Diffusion coefficient of an exclusion process with longer or concerted jumps

Each site of an infinite chain is empty (0) or holds a particle (1). Strings of adjacent sites change at these rates:
0101 ⇌ 0011: 1 both ways
1100 ⇌ 1010: 1 both ways
1010 ⇌ 0101: 2 both ways
1100 ⇌ 0011: 2 both ways
In equilibrium the sites are independent, and 0, 1 have probabilities 1/4, 3/4. Particles are conserved, so there is no gap: if nothing else is conserved, hydrodynamics predicts that a wave of small wave number k relaxes at the rate Dk². Bound the Green–Kubo coefficient D.

Bounds are rounded outwards (lower ones down, upper ones up). Percentages come from the printed bounds, and the one after “at least” is rounded down.

The density is 3/4, and the particle number's variance per site is χ = 3/16. By the Varadhan–Spohn formula, Dχ is the infimum of ΣPc(d + δG)². The sum is over the forward moves, of probability P, rate c and particle displacement d, and δG is the change in any weighted count G of local patterns. G = 0 gives Dχ ≤ (9/256) + (9/256) + (9/256)(2)(4) + (9/256)(2)(16) = 189/128, so D ≤ 63/8.

Upper bounds. Let N count a pattern, with * for any site. Scaling one count optimally removes b²/A, where b = ΣPc·d·δG and A = ΣPc·δG². For G = N(1*11) − N(11*1), the flux Pc, in units of 1/32768, splits by (d, δG) as (1, −1): 945, (1, 0): 1278, (1, 1): 81, (2, 0): 1521, (2, 1): 702, (2, 2): 81, (4, −2): 81, (4, −1): 702, (4, 0): 1521. The distinct gains from a pattern of up to 4 sites that contains no 0, alone or less its mirror image:
G | b | A | D ≤
N(1*11) | −81/2048 | 567/4096 | 7.815
N(1*11) − N(11*1) | −81/1024 | 0.09393 | 7.520

Lower bounds. Take other reversible rates a, of either sign, on the same moves, such that forward minus backward rates in a window equal h(window less its last site) − h(window less its first). Then ΣPa·δG = 0 for every G, and Cauchy–Schwarz gives Dχ ≥ (ΣPad)²/Σ(Pa²/c).
With each rule padded to 4 sites, take a = 1 for 1010→0101, 1 for 1100→0011, and otherwise 0. Then h = [*11] + [1*1] + [11*] − 2[111], where brackets test a pattern. So Dχ ≥ (27/128)²/(9/256), and D ≥ 27/4.
With each rule padded to 6 sites, take a = −1 for 001010→000110, 1 for 101011→100111, −1 for 011000→010100, 1 for 111001→110101, 17 for 010100→001010, 13 for 010101→001011, 13 for 110100→101010, 9 for 110101→101011, 14 for 011000→000110, 13 for 011001→000111, 13 for 111000→100110, 12 for 111001→100111, and otherwise 0. Then h = 13[**11*] + 18[*1*1*] − 5[*1*11] + 13[*11**] − 31[*111*] + 5[*1111] + 5[1*1*1] − 5[1*111] − 5[11*1*] + 5[11*11] − 5[111*1] + 5[1111*]. So Dχ ≥ (657/256)²/(20601/4096), and D ≥ 6.984.

Optimizing over all patterns, or all such rates, within a window:
sites | independent choices of a | D ≥ | D ≤ | seconds
2 | – | – | 7.875 | <0.01
3 | – | – | 7.875 | <0.01
4 | 2 | 6.750 | 7.520 | 0.01
5 | – | – | 7.514 | 0.03
6 | 6 | 6.986 | 7.463 | 0.2
7 | – | – | 7.441 | 0.4
8 | 20 | 7.323 | 7.433 | 2
10 | 79 | 7.341 | – | 1

So 7.341 ≤ D ≤ 7.433, a width of 1.2% of the upper bound. The uncorrelated estimate G = 0 is too high by at least 5.9%. With the same rates at other densities (a on 8 sites, G on 7):
density | bound from G = 0 | D ≥ | D ≤
1/4 | 7.875 | 7.323 | 7.441
1/2 | 10.50 | 9.529 | 9.742
9/10 | 3.780 | 3.650 | 3.676
27/28 | 1.447 | 1.427 | 1.431